A sum of squares for free fermions on two tetrahedra that share a corner

The c are fermion operators, and n = c†c. There are N particles. Enclose the lowest eigenvalue E₀ of
  (a) H = n₄ − (3c†₁c₂ + 3c†₁c₃ + 3c†₁c₄ + 3c†₂c₃ + 3c†₂c₄ + 3c†₃c₄ + 3c†₄c₅ + 3c†₄c₆ + 3c†₄c₇ + 3c†₅c₆ + 3c†₅c₇ + 3c†₆c₇ + h.c.); N = 4
  (b) H = −2n₄ + (c†₁c₂ + c†₁c₃ + c†₁c₄ + c†₂c₃ + c†₂c₄ + c†₃c₄ + c†₄c₅ + c†₄c₆ + c†₄c₇ + c†₅c₆ + c†₅c₇ + c†₆c₇ + h.c.); N = 2

Bounds are rounded outwards (lower ones down, upper ones up). Unless stated otherwise, percentages come from the rounded numbers as printed.

(a) The aim is to write the energy as a constant plus squares A†A, whose means cannot be negative. H is unchanged by complex conjugation and the site permutations (1 5 2 6 3 7) and (1 2). Average the ground state over the group that these generate, and write ≃ between operators that then have equal means. Then H ≃ n₄ − 36c†₁c₂ − 36c†₁c₄. Take
  A₁ = 2c₁ + 2c₂ + 2c₃ − 5c₄ + 2c₅ + 3c₆
    A₁†A₁ = 4n₁ + 4n₂ + 4n₃ + 25n₄ + 4n₅ + 9n₆ + (4c†₁c₂ + 4c†₁c₃ − 10c†₁c₄ + 4c†₁c₅ + 6c†₁c₆ + 4c†₂c₃ − 10c†₂c₄ + 4c†₂c₅ + 6c†₂c₆ − 10c†₃c₄ + 4c†₃c₅ + 6c†₃c₆ − 10c†₄c₅ − 15c†₄c₆ + 6c†₅c₆ + h.c.) ≃ 25n₁ + 25n₄ + 36c†₁c₂ − 110c†₁c₄ + 60c†₁c₅
  A₂ = 11c†₁ + 10c†₂ + 11c†₃ + 8c†₄ + c†₅
    A₂†A₂ = 407 − 121n₁ − 100n₂ − 121n₃ − 64n₄ − n₅ − (110c†₁c₂ + 121c†₁c₃ + 88c†₁c₄ + 11c†₁c₅ + 110c†₂c₃ + 80c†₂c₄ + 10c†₂c₅ + 88c†₃c₄ + 11c†₃c₅ + 8c†₄c₅ + h.c.) ≃ 407 − 343n₁ − 64n₄ − 682c†₁c₂ − 528c†₁c₄ − 64c†₁c₅
  (Σn − 4) ≃ −4 + 6n₁ + n₄, whose mean is 0
Let W = A₁†A₁ + A₂†A₂ + 53(Σn − 4), and compare it with the energy term by term:
operator | coefficient in W | in 18H
c†₁c₂ | 36 − 682 = −646 | −648
c†₁c₄ | −110 − 528 = −638 | −648
n₄ | 25 − 64 + 53 = 14 | 18
n₁ | 25 − 343 + 53·6 = 0 | 0
c†₁c₅ | 60 − 64 = −4 | 0
1 | 407 + 53·(−4) = 195 | 0
So 18H ≃ W − 195 + 4n₄ − 2c†₁c₂ − 10c†₁c₄ + 4c†₁c₅. As ⟨W⟩ ≥ 0 and products of n's have means in [0, 1] and the other terms in [−½, ½], E₀ ≥ (−195 − 1 − 5 − 2)/18 = −203/18 ≥ −11.2778.

For an upper bound, take the product (unnormalized; a ket lists its sites' occupations, and its own creation operators stand in the order of those sites):
  5|111000⟩ + 6|110100⟩ + 6|110010⟩ + 6|110001⟩ + 2|101100⟩ + 2|101010⟩ + 2|101001⟩ − 2|011100⟩ − 2|011010⟩ − 2|011001⟩ on sites 1, 2, 4, 5, 6 and 7, with ⟨c†₁c₂⟩ = −12/157, ⟨c†₁c₄⟩ = ⟨c†₂c₄⟩ = 36/157, ⟨c†₄c₅⟩ = ⟨c†₄c₆⟩ = ⟨c†₄c₇⟩ = 30/157, ⟨c†₅c₆⟩ = ⟨c†₅c₇⟩ = ⟨c†₆c₇⟩ = 44/157, ⟨n₄⟩ = 49/157
  |1⟩ on site 3
The blocks are created one after another. Between two of them, hopping has mean 0, and densities are independent. This gives −6·(−12/157) − 12·(36/157) − 18·(30/157) − 18·(44/157) = −1692/157 from the hopping and 49/157 from the site terms. So ⟨H⟩ = −1643/157 ≤ −10.4649.

Hence −11.2778 ≤ E₀ ≤ −10.4649, a gap of 7.5% of the energy that the trial state gains by hopping (10.777). Numerically (uncertified) E₀ ≈ −10.6394, so the lower bound has 79% of the slack. Of the unrounded lower bound's slack in the ground state, in shares rounded to add up, the squares in turn hold 33%, 7%, and the leftover terms 60%.

(b) Average as before. Then H ≃ −2n₄ + 12c†₁c₂ + 12c†₁c₄. Take
  A₁ = c₂ + 5c₄ + 9c₅ + 10c₆ + 9c₇
    A₁†A₁ = n₂ + 25n₄ + 81n₅ + 100n₆ + 81n₇ + (5c†₂c₄ + 9c†₂c₅ + 10c†₂c₆ + 9c†₂c₇ + 45c†₄c₅ + 50c†₄c₆ + 45c†₄c₇ + 90c†₅c₆ + 81c†₅c₇ + 90c†₆c₇ + h.c.) ≃ 263n₁ + 25n₄ + 522c†₁c₂ + 290c†₁c₄ + 56c†₁c₅
  A₂ = c†₁ + c†₂ + 2c†₃ − 8c†₄ + 2c†₅ + 3c†₆ + 2c†₇
    A₂†A₂ = 87 − n₁ − n₂ − 4n₃ − 64n₄ − 4n₅ − 9n₆ − 4n₇ − (c†₁c₂ + 2c†₁c₃ − 8c†₁c₄ + 2c†₁c₅ + 3c†₁c₆ + 2c†₁c₇ + 2c†₂c₃ − 8c†₂c₄ + 2c†₂c₅ + 3c†₂c₆ + 2c†₂c₇ − 16c†₃c₄ + 4c†₃c₅ + 6c†₃c₆ + 4c†₃c₇ − 16c†₄c₅ − 24c†₄c₆ − 16c†₄c₇ + 6c†₅c₆ + 4c†₅c₇ + 6c†₆c₇ + h.c.) ≃ 87 − 23n₁ − 64n₄ − 42c†₁c₂ + 176c†₁c₄ − 56c†₁c₅
  (Σn − 2) ≃ −2 + 6n₁ + n₄, whose mean is 0
Let W = A₁†A₁ + A₂†A₂ − 40(Σn − 2):
operator | in W | in 40H
c†₁c₂ | 522 − 42 = 480 | 480
c†₁c₄ | 290 + 176 = 466 | 480
n₄ | 25 − 64 − 40 = −79 | −80
n₁ | 263 − 23 − 40·6 = 0 | 0
c†₁c₅ | 56 − 56 = 0 | 0
1 | 87 − 40·(−2) = 167 | 0
So 40H ≃ W − 167 − n₄ + 14c†₁c₄. Thus E₀ ≥ (−167 − 1 − 7)/40 = −35/8 = −4.375.

For an upper bound, fill the orthogonal orbitals (−1, −1, 0, 4, −1, −1, 0) and (0, −1, 2, −1, −2, −1, 3). Then γᵢⱼ = ⟨c†ᵢcⱼ⟩ is the sum of vᵢvⱼ/|v|² over the orbitals v, so γ₁₁ = γ₁₂ = 1/20, γ₂₂ = γ₆₆ = 1/10, γ₃₃ = 1/5, γ₄₄ = 17/20, γ₅₅ = 1/4, γ₇₇ = 9/20, γ₁₃ = 0, γ₁₄ = −1/5, γ₂₃ = γ₃₄ = γ₄₅ = −1/10, γ₂₄ = γ₄₆ = γ₄₇ = γ₆₇ = −3/20, γ₅₆ = 3/20, γ₅₇ = −3/10. This gives 2·(1/20) + 2·(−1/5) + 6·(−1/10) + 8·(−3/20) + 2·(3/20) + 2·(−3/10) = −12/5 from the hopping and −2·(17/20) = −17/10 from the site terms. So ⟨H⟩ = −41/10 = −4.1.

Hence −4.375 ≤ E₀ ≤ −4.1, a gap of 11% of the energy that the trial state gains by hopping (2.4). Numerically E₀ ≈ −4.1623, so the lower bound has 77% of the slack. The squares hold 8%, 34%, and the leftover terms 58%.